Slowest relaxation of a stirred mixture of 4 species

N particles react by
2A ⇌ B + C, k = 9 forward, 1 back
2A ⇌ C + D, k = 3 forward, 1 back
2A ⇌ 2D, k = 1 forward, 1 back
A + B ⇌ A + C, k = 1 forward, 1 back
A + B ⇌ A + D, k = 1 forward, 3 back
A + C ⇌ B + D, k = 1 forward, 1 back
B + C ⇌ B + D, k = 1 forward, 3 back
at rates k·nn′/N, or k·n(n − 1)/N for like reactants. Bound the master equation's least nonzero decay rate Δ, over all compositions, as N → ∞.

All bounds are rounded outwards (lower ones down, upper ones up). The percentage width comes from the printed bounds.

Write dp/dt = −Hp/N. Detailed balance holds at A:B:C:D = 1:3:3:1, so H is similar to a sum of positive terms hᵢⱼ, one for each pair of particles. Two particles: H = [[26,0,0,0,−1,0,−1,−2], [0,2,−1,−3,0,0,0,0], [0,−1,2,0,0,−1,0,0], [0,−1,0,3,0,0,0,0], [−18,0,0,0,2,−3,0,0], [0,0,−1,0,−1,4,0,0], [−6,0,0,0,0,0,1,0], [−2,0,0,0,0,0,0,2]] on AA,AB,AC,AD,BC,BD,CD,DD; and H = 0 on any other pair. So a pair term has norm at most 27.11.

Upper bounds. The fractions obey a′ = −26a² − ac + 2bc + bd + 2cd + 2d², b′ = 9a² − 2ab + 2ac + 3ad − bc − bd, c′ = 12a² + ab − 2ac − 2bc + 4bd − cd, d′ = 5a² + ab + ac − 3ad + bc − 4bd − cd − 2d². Near an equilibrium, linear observables are eigenfunctions up to an error of order 1/√N, so each nonzero eigenvalue x of the linearized dynamics is at least Δ. Among the species present, its matrix is minus the Jacobian. For absent species it is instead minus the rate matrix of one such particle in that background, which counts as lost when a reaction leaves two of them. For example, by composition A:B:C:D,
0:1:0:0 has [[2,0,0,0], [0,0,0,0], [0,0,2,−3], [0,0,−1,4]], x(x − 1)(x − 2)(x − 5) = 0, so Δ ≤ 1.
0:0:1:0 has [[2,0,0,0], [0,2,0,0], [0,0,0,0], [0,0,0,1]], x(x − 1)(x − 2)² = 0, so Δ ≤ 1.
1:3:3:1 has [[55,−7,−7,−13], [−21,6,1,0], [−21,1,9,−9], [−13,0,−3,22]]/8, x(16x³ − 184x² + 482x − 251) = 0, so Δ ≤ 0.6931.

Lower bounds. H² sums products of pair terms that coincide (≥ 0), share one particle (T) or are disjoint (R ≥ 0). If T + tR ≥ κH for n particles and some fixed t, averaging over the n-subsets of N particles gives T + tR(n − 3)/(N − 3) ≥ κH(N − 2)/(n − 2). For large N the left side is at most H², so Δ ≥ κ/(n − 2).

Lower bounds on Δ as n grows. Knabe's version uses only the n-particle gap ε and the pair term's norm, and the other columns are κ/(n − 2):
n | largest matrix | gap ε of H ≥ | Knabe (ε − 27.11)/(n − 2) | t = 0 | t = 1 | t = 100 | seconds
3 | 18 | 0.8967 | none | fails (≈ −3.9) | fails (≈ −3.9) | fails (≈ −3.9) | 0.02
4 | 33 | 1.403 | none | fails (≈ −2.6) | fails (≈ −2.4) | fails (≈ −0.96) | 0.02
5 | 54 | 1.931 | none | fails (≈ −2.0) | fails (≈ −1.7) | fails (≈ −0.26) | 0.02
7 | 118 | 3.134 | none | fails (≈ −1.4) | fails (≈ −0.90) | 0.384 | 0.05
10 | 284 | 5.274 | none | fails (≈ −0.94) | fails (≈ −0.27) | 0.644 | 0.3

So 0.644 ≤ Δ ≤ 0.6931, a width of 7.1% of the upper bound. A worst state (uncertified) at n = 10, t = 100 has mean composition 10:42:37:11%, against 12.5:37.5:37.5:12.5% for the best equilibrium above.